Moment hierarchy for the mixed-spin (2, 1) Heisenberg model on the dice lattice

Spins 2 (A sites) and 1 (B sites) sit on the infinite dice lattice (the dual of the tiling 3.6.3.6). Its 2D cell has three sites (A, B1, B2), and B1(1,0) is B1 shifted by (1,0) cells. Each cell's six bonds are equivalent, with J = 1: A–B1, A–B1(1,0), A–B1(0,1), A–B2, A–B2(−1,0), A–B2(0,−1).
H = Σ J Sᵢ·Sⱼ counts each bond once, with ħ = 1. Bound the ground-state energy per site, e.

Bounds and proved ranges are rounded outwards (lower ends down, upper ends up). Gaps and percentages come from the printed numbers.

Let c be the mean of ⟨S·S⟩ over the bonds. Then e = 2c. Squares give a first bound. Their four-spin terms cancel by S×S = iS, and an unbonded pair is given its extreme S·S.
Let S be A's spin, and L the sum over B1, B1(1,0), B1(0,1), B2, B2(−1,0), B2(0,−1). For U = −7S − 2L + iS×L and V = 14 + S·L,
  0 ≤ U†·U + V² = 490 + 65S·L + 10L².
On average S·L = 6c and L² ≤ 42, so 390c ≥ −910.
Multiplying by 0.005128 gives e ≥ −4.66648 + R, with the remainder R = 0.00008 c. Since c ≥ −3, R ≥ −0.00024. So e ≥ −4.6668.

Any state bounds e from above. These repeat a unit along the given cell vectors, perhaps with commuting or disjoint gates on top, so that interval arithmetic can evaluate them on the infinite lattice.
optimized unit | repeated by | e ≤
three unentangled spins | (1,0) (0,1) | −4 + 10⁻⁶
three spins with 6 commuting gates exp(−iθSᶻSᶻ), one a bond, in local axes | (1,0) (0,1) | −4.3468
three 8-site clusters | (3,−2) (1,2) | −4.2253
three 8-site clusters joined by eight 2-site gates | (3,−2) (1,2) | −4.2961

The matrix ⟨P†Q⟩ over any list of operators is positive semidefinite in every state. A ground state averaged over symmetries keeps its energy, so entries can be equated under translations and 12 point operations, and many vanish or coincide by spin symmetries and time reversal. Optimizing over the remaining entries, or moments, is a semidefinite program, whose dual certificate is verified in interval arithmetic. Lists are centred on A and B1, with 1 included, and reach is the sum of an operator's sites' distances from the centre, in bonds. For example, with A, B1, B2 as sites 0 to 2, the matrix's real part, summed over components, includes
P \ Q | S₀ | S₁ | S₂ | iS₀×S₁ | iS₀×S₂
S₀ | 6 | c | c | −c | −c
S₁ | c | 2 | ⟨S₁·S₂⟩ | c | 0
S₂ | c | ⟨S₁·S₂⟩ | 2 | 0 | c
iS₀×S₁ | −c | c | 0 | 12 − c − ⟨(S₀·S₁)²⟩ | 6⟨S₁·S₂⟩ − Re⟨(S₀·S₁)(S₀·S₂)⟩
iS₀×S₂ | −c | 0 | c | 6⟨S₁·S₂⟩ − Re⟨(S₀·S₁)(S₀·S₂)⟩ | 12 − c − ⟨(S₀·S₂)²⟩

rung | operators added (how many at each centre) | moments | e ≥ | relative gap to −4.3468 | seconds
1 | Sᵢ to reach 1 (7+4) | 5 | −6.9283 | 59% | <0.1
2 | Sᵢ to reach 6 (91+100) | 75 | −6.9283 | 59% | 0.1
3 | Sᵢ·Sⱼ on bonds to reach 5 (42+39) | 123 | −6.9283 | 59% | 0.2
4 | Sᵢ×Sⱼ on bonds to reach 7 (72+72) | 282 | −4.5215 | 4.0% | 1
5 | rank-2 SᵢSⱼ on bonds to reach 5 (42+39) | 282 | −4.5215 | 4.0% | 1
6 | products of spins two steps apart to reach 2 (63+45) | 642 | −4.4793 | 3.0% | 2
7 | three-spin products to reach 3 (108+72) | 1383 | −4.4614 | 2.6% | 4
8 | Sᵢ to reach 8 (157+169); Sᵢ·Sⱼ on bonds to reach 15 (288+288); Sᵢ×Sⱼ on bonds to reach 11 (162+162); rank-2 SᵢSⱼ on bonds to reach 15 (288+288); products of spins two steps apart to reach 4 (207+180); three-spin products to reach 4 (132+84) | 4478 | −4.4541 | 2.5% | 99
Rank 2 is the symmetric traceless part of the tensor product, and pairs two steps apart get all three products. Three-spin products live on connected triples, as Sᵢ(Sⱼ·Sₖ) and Sᵢ·(Sⱼ×Sₖ). The levels of a bond require c ≥ −3, but rungs 1, 2 and 3 have −3.464, −3.464 and −3.464. Rung 4 has −2.261.

Starting from rung 7's −4.4614, each group of operators is either dropped or extended by one shell, and the extensions' gains were used to choose rung 8:
operators | e ≥ if dropped | next reach (how many) | moments | e ≥ if extended
Sᵢ | −4.5223 | 7 (133+121) | 1582 | −4.4602
Sᵢ·Sⱼ on bonds | −4.4691 | 7 (72+72) | 1472 | −4.4614
Sᵢ×Sⱼ on bonds | −4.5127 | 9 (114+111) | 1601 | −4.4589
rank-2 SᵢSⱼ on bonds | −4.4614 | 7 (72+72) | 1472 | −4.4614
products of spins two steps apart | −4.4712 | 4 (207+180) | 1903 | −4.4598
three-spin products | −4.4793 | 4 (132+84) | 1550 | −4.4613
Dropping Sᵢ costs most, 0.0609 or 53% of that rung's gap. Of the extensions that were run, that of Sᵢ×Sⱼ on bonds gains most, 0.0025 or 2.2% of that rung's gap.

Rung 8 raises the −4.6668 worked out above to −4.4541, with a separate certificate that isn't printed. So −4.4541 ≤ e ≤ −4.3468, which is 0.3468 to 0.4541 below the unentangled state's −4. Quantum Monte Carlo on 972 sites at temperature 1/20 gives an uncertified −4.4303 ± 0.0005, 22% of the way from the lower bound to the upper. Minimizing and maximizing a mean under rung 7 and e ≤ −4.3468 bounds it too.
symmetry-averaged mean | rung 8, uncertified | proved range
S·S on A–A(1,0) (2 steps) | 3.647 | 3.062 to 3.945
S·S on A–B1(1,1) (3 steps) | −1.789 | −2.080 to −1.350
S·S on A–B1(−1,0) (3 steps) | −1.741 | −2.030 to −1.219
S·S on A–A(1,1) (4 steps) | 3.424 | 2.150 to 3.979
S·S on A–A(2,0) (4 steps) | 3.382 | ≥ 1.832